15 strictly correlated electrons in a Gaussian cloud

In continuous three-dimensional space, 15 electrons have a density ρ ∝ exp(−r²). Pairs at distance d repel with w = exp(−d/5)/d. V is the least mean repulsion of any plan, a joint distribution of the 15 positions with density ρ.

Bounds on V are rounded outwards (lower ones down, upper ones up), and percentages come from the printed numbers unless stated otherwise.

A first bound uses only ∫r²ρ = 15·1.5 = 22.5. As Σ_{i<j} d² = 15Σ|r_i|² − |Σr_i|², the mean d² of the 105 pairs is at most (1/7)·22.5 ≈ 3.21, and since w is falling and convex in d², V is at least 105 times w at that d²: V ≥ 40.9.

Upper bounds. The mean number N(r) within r is 1, 2, … at r = 0.465, 0.603, 0.709, 0.801, 0.885, 0.967, 1.05, 1.13, 1.21, 1.30, 1.41, 1.52, 1.67, 1.89. Cut ρ into 1500 thin shells of equal weight, deal them into 100 equally likely configurations, optimize each one's angles and rotate it at random. Placing electrons at N(r) = t, 1 + t, 2 + t, … for 0 < t < 1 gives V ≤ 53.201, the zigzag t, 2 − t, 2 + t, 4 − t, 4 + t, … gives 53.112, and annealing the deal gives 53.086 (16 s).

Lower bounds. Suppose w ≥ g = u(r) + u(r′) + Σ_{l≤L} K_l(r, r′) P_l(cos θ) at all radii and mutual angles θ, where each kernel K_l is positive semidefinite. Summed over all pairs and self-pairs, its term is a sum of squared multipole moments, which average at least those of ρ (zero for l > 0). So V ≥ 14∫ρu + ½∬ρρK₀ − ½Σ∫ρK_l(r, r). A semidefinite program finds g in 20 radial splines, and interval arithmetic checks it everywhere, lowering it slightly where needed. Gaps to the best plan are relative to its repulsion:
L | unknowns | V ≥ | gap | time | g at r = r′ = 1.1
0 | 210 | 34.057 | 36% | 4 s | 0.293
1 | 420 | 48.696 | 8.3% | 6 s | 0.469 + 0.269 cos θ
2 | 630 | 51.700 | 2.6% | 7 s | 0.527 + 0.360 cos θ + 0.125 P₂
3 | 840 | 52.866 | 0.41% | 12 s | 0.567 + 0.432 cos θ + 0.209 P₂ + 0.075 P₃
4 | 1050 | 53.008 | 0.15% | 13 s | 0.581 + 0.459 cos θ + 0.247 P₂ + 0.103 P₃ + 0.026 P₄
6 | 1470 | 53.009 | 0.15% | 17 s | 0.582 + 0.460 cos θ + 0.249 P₂ + 0.104 P₃ + 0.027 P₄
Terms of g under 0.0005 in size are left out.

So 53.009 ≤ V ≤ 53.086. What follows is uncertified. In the best plan, multipole fluctuations account for 6% of the unrounded gap (l = 0), 3% (l = 1), 11% (l = 2), 8% (l = 3) and 8% (l = 4). The rest is any other l, w − g on the plan's pairs, and discretization.

The bound's derivative approximates the Kantorovich potential v = δV/δρ; a trap −v would balance the repulsion. The last three columns are averages over the best plan, for an electron at r and for the count within r:
r | N(r) | ρ | v − v(2.3) | outward force | distance to nearest neighbour | count's variance
0.26 | 0.19 | 2.5 | 7.68 | 2.4 | 0.81 | 0.2
0.39 | 0.61 | 2.3 | 7.31 | 3.4 | 0.81 | 0.2
0.62 | 2.15 | 1.8 | 6.40 | 4.6 | 0.86 | 0.5
0.77 | 3.65 | 1.5 | 5.70 | 4.9 | 0.88 | 1.0
0.9 | 5.18 | 1.2 | 5.05 | 5.0 | 0.89 | 0.9
1 | 6.41 | 0.99 | 4.55 | 5.0 | 0.89 | 1.3
1.2 | 8.84 | 0.64 | 3.58 | 4.6 | 0.99 | 0.5
1.3 | 9.95 | 0.50 | 3.13 | 4.4 | 1.1 | 0.9
1.4 | 10.95 | 0.38 | 2.71 | 4.1 | 1.1 | 1.2
1.6 | 12.55 | 0.21 | 1.94 | 3.6 | 1.2 | 1.2
2 | 14.31 | 0.049 | 0.704 | 2.6 | 1.5 | 0.3
2.3 | 14.79 | 0.014 | 0 | 2.1 | 1.8 | 0.2

How closely the rounded series for g follow w at r = r′ = 1.1 (rounded and not yet lowered, they can slightly exceed it):
θ | w | L = 1 | L = 2 | L = 4 | L = 6
15° | 3.288 | 0.729 | 0.987 | 1.347 | 1.352
30° | 1.567 | 0.702 | 0.917 | 1.167 | 1.170
45° | 1.004 | 0.659 | 0.813 | 0.939 | 0.940
60° | 0.730 | 0.604 | 0.691 | 0.727 | 0.728
75° | 0.571 | 0.539 | 0.570 | 0.569 | 0.570
90° | 0.471 | 0.469 | 0.465 | 0.467 | 0.468
105° | 0.404 | 0.399 | 0.384 | 0.403 | 0.403
120° | 0.359 | 0.335 | 0.331 | 0.358 | 0.359
150° | 0.308 | 0.236 | 0.293 | 0.305 | 0.306
180° | 0.293 | 0.200 | 0.292 | 0.292 | 0.294

Each program's dual is a relaxed pair distribution. In any plan 15 + 2⟨Σ_{i<j} P_l(cos θ)⟩ is a mean square, but these distributions need to keep it nonnegative only for l ≤ L:
l | L = 1 | L = 2 | L = 4 | L = 6 | plan
1 | 0.3 | 0.03 | 0.1 | 0.1 | 0.1
2 | −86 | 1.6 | 0.3 | 0.3 | 1.1
3 | 35 | −79 | 4 | 4 | 4
4 | 85 | 90 | 2.8 | 2.6 | 1.3
5 | −9 | 5 | 2.6 | 6 | 2.5
6 | −37 | 62 | 62 | 61 | 57